Driven two-mode Jaynes–Cummings model: seventh level of a sector

A doublet (σz = ±1, σ₊ = σ₋† = |↑⟩⟨↓|) couples to untruncated oscillators a and b. In units of a's quantum,
H = a†a + b†b + 0.25σz + 0.25(abσ₊ + a†b†σ₋) + (σ₊ + σ₋).
Enclose the seventh-lowest eigenvalue E among the states that H connects to |0,0,↓⟩ (no quanta in a, none in b).

Bounds are rounded outwards (lower ones down, upper ones up). Gaps come from the printed numbers.

abσ₊ annihilates |0,0,↓⟩, and σ₊ and a†b†σ₋ alternately generate |0,0,↓⟩, |0,0,↑⟩, |1,1,↓⟩, |1,1,↑⟩, |2,2,↓⟩, …. In this chain d(n) = ⟨n|H|n⟩ and β(n) = ⟨n−1|H|n⟩², counting sites from 0.
|j,j,↓⟩: d(2j) = j + j − 0.25 = 2j − 0.25, β(2j) = 0.0625j².
|j,j,↑⟩: d(2j+1) = j + j + 0.25 = 2j + 0.25, β(2j+1) = 1.
Thus d = −0.25, 0.25, 1.75, 2.25, 3.75, 4.25, 5.75, 6.25, … and β = 0, 1, 0.0625, 1, 0.25, 1, 0.5625, 1, ….

For any weight q > 0, a link can lower the energy by at most qψ(n)² + (β/q)ψ(n−1)², by a completed square. So H ≥ diag R, with R(n) = d(n) − q(n) − β(n+1)/q(n+1) and q(0) = 0. For the tail, q(2j) = 0.25j and q(2j+1) = 1.6 give
R(2j) = 2j − 0.25 − 0.25j − 0.625 = 1.75j − 0.875,
R(2j+1) = 2j + 0.25 − 1.6 − 0.25(j+1) = 1.75j − 1.6.
Beyond site 11, R(n) ≥ R(13) = 8.9 ≥ x = 5.287, so there the pivots of H − x, eliminated inwards by p(n) = d(n) − x − β(n+1)/p(n+1), are at least q(n). From q(12) = 1.5, rounding down:
p(11): 4.963 − 2.25/1.5 → 3.463
p(10): 4.463 − 1/3.463 → 4.174
p(9): 2.963 − 1.5625/4.174 → 2.588
p(8): 2.463 − 1/2.588 → 2.076
p(7): 0.963 − 1/2.076 → 0.481
p(6): 0.463 − 1/0.481 → −1.617
p(5): −1.037 + 0.5625/1.617 → −0.69
p(4): −1.537 + 1/0.69 → −0.088
p(3): −3.037 + 0.25/0.088 → −0.197
p(2): −3.537 + 1/0.197 → 1.539
p(1): −5.037 − 0.0625/1.539 → −5.078
p(0): −5.537 + 1/5.078 → −5.341
With six negative pivots, Sylvester's law of inertia allows at most six levels below x, so E ≥ 5.287.

Cutting the chain after site 11 can only raise each level (Ritz). At x = 5.289, rounding up:
p(11): 4.961 → 4.961
p(10): 4.461 − 1/4.961 → 4.26
p(9): 2.961 − 1.5625/4.26 → 2.595
p(8): 2.461 − 1/2.595 → 2.076
p(7): 0.961 − 1/2.076 → 0.48
p(6): 0.461 − 1/0.48 → −1.622
p(5): −1.039 + 0.5625/1.622 → −0.692
p(4): −1.539 + 1/0.692 → −0.093
p(3): −3.039 + 0.25/0.093 → −0.35
p(2): −3.539 + 1/0.35 → −0.681
p(1): −5.039 + 0.0625/0.681 → −4.947
p(0): −5.539 + 1/4.947 → −5.336
Seven are negative, so E < 5.289.

Likewise, with more digits and enough sites to converge, for levels 1 to 8:
level | uncoupled | lower | upper
1 | −0.25 | −1.0404 | −1.0403
2 | 0.25 | 0.8237 | 0.8239
3 | 1.75 | 1.1356 | 1.1357
4 | 2.25 | 2.6696 | 2.6697
5 | 3.75 | 3.2377 | 3.2378
6 | 4.25 | 4.5464 | 4.5465
7 | 5.75 | 5.2881 | 5.2882
8 | 6.25 | 6.4779 | 6.4780
Levels 2 and 3 stay at least 0.311 apart.

Levels 6 to 8 have the mean spacing D ≈ 0.966. Each row is a separate certificate, whose pivots keep more digits than the worked ones.
last site kept | lower (pivots) | upper (chain cut there) | gap/D | time
6 | 3.65 (tail) | 6.14 | 2.6 | 2 ms
7 | 5.11 | 5.46 | 0.36 | 3 ms
9 | 5.272 | 5.292 | 0.021 | 3 ms
10 | 5.28766 | 5.28830 | 6.6e-4 | 3 ms
12 | 5.2881013 | 5.2881031 | 1.9e-6 | 3 ms
14 | 5.2881027167 | 5.2881027185 | 1.9e-9 | 3 ms
(tail): set by the least R further out.

The uncertified eigenvector's largest weights are 35% on |2,2,↑⟩, 32% on |3,3,↑⟩ and 17% on |2,2,↓⟩, with ⟨a†a⟩ ≈ 2.56, ⟨b†b⟩ ≈ 2.56 and ⟨σz⟩ ≈ 0.369.